How low can the lattice energy of rigid-ion GeNCl be, over all crystal structures?

Ions are modelled as classical hard spheres with central point charges: Ge⁴⁺ of radius 0.5 Å, N³⁻ of radius 1.45 Å and Cl⁻ of radius 1.8 Å. Two ions that don't overlap have the energy Z_i Z_j/r, with r in Å, so the unit is e²/(4πε₀ Å), about 14.4 eV. The radii only define a model, which needn't reproduce a real compound. Bound E₀, the infimum of the Ewald energy per formula unit over all periodic arrangements with the composition GeNCl, at any density and with any cell.

Bounds are rounded outwards (lower ones down, upper ones up). Gaps come from the printed bounds.

Onsager spreads each charge over its ion's surface. By Newton's theorem no pair energy changes, and the total with the self-energies Z²/(2R) is a nonnegative field energy. So E₀ ≥ −(16/0.5 + 9/1.45 + 1/1.8)/2 ≈ −(32 + 6.2069 + 0.5556)/2 ≥ −19.4. Shells of like sign may overlap, since that only lowers their repulsion. So the cations' shells can grow by δ if the anions' shrink by δ. The best δ solves 16/(0.5 + δ)² = 9/(1.45 − δ)² + 1/(1.8 − δ)², and δ = 0.6 gives E₀ ≥ −(16/1.1 + 9/0.85 + 1/1.2)/2 ≈ −(14.5455 + 10.5882 + 0.8333)/2 ≥ −12.99.

The contact distances are Ge–Ge 1, Ge–N 1.95, Ge–Cl 2.3, N–N 2.9, N–Cl 3.25, Cl–Cl 3.6, and the radius ratios are 0.34 and 0.28. Each structure type (or its antitype) below has its free parameters tuned within a range and is shrunk until ions touch. Only the nearest shells are listed.
type | N around Ge | Cl around Ge | touching, to 0.5% | volume (Å³) | E, at most
PbFCl (c/a = 1.75) | 4 at 2.17, 8 at 4.64 | 1 at 3.24, 4 at 3.42 | N–N, N–Cl, Cl–Cl | 60.5 | −9.32
half-Heusler | 4 at 2.81, 12 at 5.39 | 4 at 2.81, 12 at 5.39 | N–Cl | 68.7 | −7.69
The first is P4/nmm (origin choice 1) with a = 4.103 and c/a = 1.75, Ge at (0, 1/2, 0.1), N at (0, 0, 0), Cl at (0, 1/2, 0.649).
The PbFCl type lies 3.67 above the better smearing bound. No shells overlap in it, so all of that is field energy.

More generally, replace each pair energy by a smooth h_ij(r) that is no larger beyond contact. If the matrix of Fourier transforms ĥ_ij(k) is positive semidefinite, the sum of h over all pairs and self-pairs is a sum of squares over k, so E₀ ≥ −[h_GeGe(0) + h_NN(0) + h_ClCl(0)]/2. A semidefinite program takes h_ij as a Gaussian-smoothed pair energy plus a polynomial in r² times a Gaussian, and interval arithmetic verifies it. Its dual is the relaxed optimum, a set of neighbour shells (uncertified, and counted only above 0.02 neighbours) that no crystal need have. Gaps are relative to the best lattice energy found.
method | N touching Ge | Cl touching Ge | h_GeGe(0), h_NN(0), h_ClCl(0) | lower bound | gap | seconds (per Gaussian width)
ionic radii | – | – | 32.000, 6.207, 0.556 | −19.4 | 108% | –
shifted radii | – | – | 14.545, 10.588, 0.833 | −12.99 | 39% | –
degree 3 | 4.6 | 1.79 | 10.669, 10.722, 0.910 | −11.16 | 20% | 0.7
degree 7 | 4.16 | 1.2 | 10.616, 10.219, 0.818 | −10.83 | 16% | 1.1
degree 15 | 4.11 | 1.16 | 10.588, 10.200, 0.810 | −10.80 | 16% | 1.9
degree 23 | 4.11 | 1.16 | 10.589, 10.198, 0.809 | −10.80 | 16% | 3.5
So −10.80 ≤ E₀ ≤ −9.32.

nearest shells | relaxed optimum | PbFCl type
Ge around Ge | 11.2 at 3.40, 2.98 at 4.14 | 4 at 3.24, 4 at 4.10
N around Ge | 4.11 at 1.95, 12.5 at 3.77 | 4 at 2.17, 8 at 4.64
Cl around Ge | 1.16 at 2.30, 3.08 at 4.13 | 1 at 3.24, 4 at 3.42
N around N | 11.9 at 2.90, 9.59 at 4.36 | 4 at 2.90, 4 at 4.10
Cl around N | 3.24 at 3.25, 2.31 at 4.74 | 4 at 3.25, 4 at 5.09
Cl around Cl | 12.1 at 7.61 | 4 at 3.61, 4 at 4.10
Without the hard cores between like charges, the bound falls to −11.61, and the optimum has N–N pairs at 2.25 and N–Cl pairs at 2.68.